Closed-form bounds for a 15-site piece of the square lattice in the Hubbard model

The sites, with one orbital each, lie on a square grid:

 1   2   3
 4   5   6       7   8
     9  10  11  12  13
    14  15

The 19 nearest-neighbour bonds are 1–2–3, 4–5–6, 7–8, 9–10–11–12–13, 14–15, 1–4, 2–5, 3–6, 5–9, 6–10, 7–12, 8–13, 9–14 and 10–15. The Hamiltonian is H = −t Σ hᵢⱼ + U Σ nᵢ↑nᵢ↓, where hᵢⱼ = Σσ (c†ᵢσ cⱼσ + h.c.) hops along a bond. Here t = 1 and U = 2, so energies are in units of t.

We bracket E₀, the lowest energy of this finite lattice model with 15 electrons, from the bond graph and its spectrum. Working figures are rounded, while bounds come from interval arithmetic.

Bounds are rounded outwards (lower ones down, upper ones up), and working figures to the nearest. Gaps and percentages come from the printed bounds.

The graph is bipartite, with the eight sites 2, 4, 6, 7, 9, 11, 13 and 15 on one sublattice and seven on the other, so by Lieb's theorem the ground state has spin 1/2. Its adjacency matrix A has one zero eigenvalue, and the others are ±x, where y = x² solves y⁷ − 19y⁶ + 128y⁵ − 379y⁴ + 496y³ − 278y² + 57y − 2 = 0. So x = 2.85010, 2.19208, 1.92299, 1.13331, 0.82808, 0.60002 and 0.20904. Dropping the repulsion gives E₀ ≥ −2Σx ≥ −19.472.

Langer and Mattis's bound splits H − 7.5 by spin, into two copies of Tσ + 0.5Σsᵢ(nᵢσ − ½), where Tσ is one spin's hopping and sᵢ = 2nᵢ,−σ − 1 = ±1 is conserved. With s the diagonal matrix of those signs, each is at least −½tr√(A² + 0.25 − 0.5(As + sA)). Changing sign on one sublattice reverses only the last term, so by concavity it can be dropped:
E₀ ≥ 7.5 − tr√(A² + 0.25) ≈ 7.5 − 2(2.8936 + 2.2484 + 1.9869 + 1.2387 + 0.9673 + 0.7810 + 0.5419) − 0.5 = −14.3156, and the certified bound is E₀ ≥ −14.316.

Counting closed walks avoids the eigenvalues. From tr A² = 38, Jensen's inequality gives E₀ ≥ 7.5 − 15√(38/15 + 0.25) ≥ −17.525. The graph has 19 bonds, 33 two-bond paths, 57 three-bond paths, 12 three-armed stars, five 4-cycles, 17 tailed 4-cycles and three 6-cycles, so tr A⁴ = 2×19 + 4×33 + 8×5 = 210 and tr A⁶ = 2×19 + 12×33 + 6×57 + 12×12 + 48×5 + 12×17 + 12×3 = 1400. The Gauss rule with these moments of y = x² has nodes at the roots of 853y² − 6510y + 4550, 0.7783 and 6.8536, with weights 10.6668 and 4.3332. It can only overestimate √(y + 0.25), whose fourth derivative is negative, so E₀ ≥ −14.866, which recovers 83% of the 3.209 that Jensen lost.

For upper bounds, let the two spins fill the negative levels of −A with opposite staggered potentials ±Δ. At Δ = 0.5, with ω = √(x² + Δ²), each eigenvalue ±x contributes −x²/ω to the hopping energy and Δ/ω to the total staggered moment.

x | eigenvalues | ω | x²/ω | Δ/ω
2.85010 | 2 | 2.89363 | 2.80722 | 0.17279
2.19208 | 2 | 2.24838 | 2.13719 | 0.22238
1.92299 | 2 | 1.98693 | 1.86111 | 0.25164
1.13331 | 2 | 1.23871 | 1.03688 | 0.40365
0.82808 | 2 | 0.96732 | 0.70888 | 0.51689
0.60002 | 2 | 0.78104 | 0.46095 | 0.64017
0.20904 | 2 | 0.54194 | 0.08063 | 0.92261
0.00000 | 1 | 0.50000 | 0.00000 | 1.00000

The hopping energy is −18.18572, and the moment per site is m = 0.484017. Each site's double occupancy is (1 − mᵢ²)/4, and uneven moments only lower the total, so this spin-density wave's repulsion is at most 7.5(1 − m²) ≈ 5.74296, and E₀ ≤ −12.442. A self-consistent unrestricted determinant reaches −12.494, with |n↑ − n↓| = 0.65 (7, 13), 0.53 (8), 0.49 (15), 0.47 (4), 0.44 (9), 0.43 (14), 0.42 (1, 2), 0.41 (12), 0.39 (3), 0.37 (11), 0.36 (6), 0.34 (5) and 0.33 (10) on the sites in brackets.

A product of singlets puts the two-electron ground state on 1–4, 3–6, 5–9, 7–12, 8–13, 10–11 and 14–15 (1 − √5 = −1.2361 each), and leaves one electron on site 2. The other 12 bonds average to zero, so E₀ ≤ −8.652.

With the unrestricted determinant, −14.316 ≤ E₀ ≤ −12.494, a gap of 15% of that state's binding energy from separate sites. The ground state is also a trial state at any other U′, with energy E₀ + (U′ − 2)D, where D = Σ⟨nᵢ↑nᵢ↓⟩. Langer and Mattis's bound is −19.472 at U′ = 0 and −9.079 at U′ = 6, so (−9.079 + 12.494)/4 ≤ D ≤ (−12.494 + 19.472)/2. The mean double occupancy D/15 therefore lies between 0.056 and 0.233.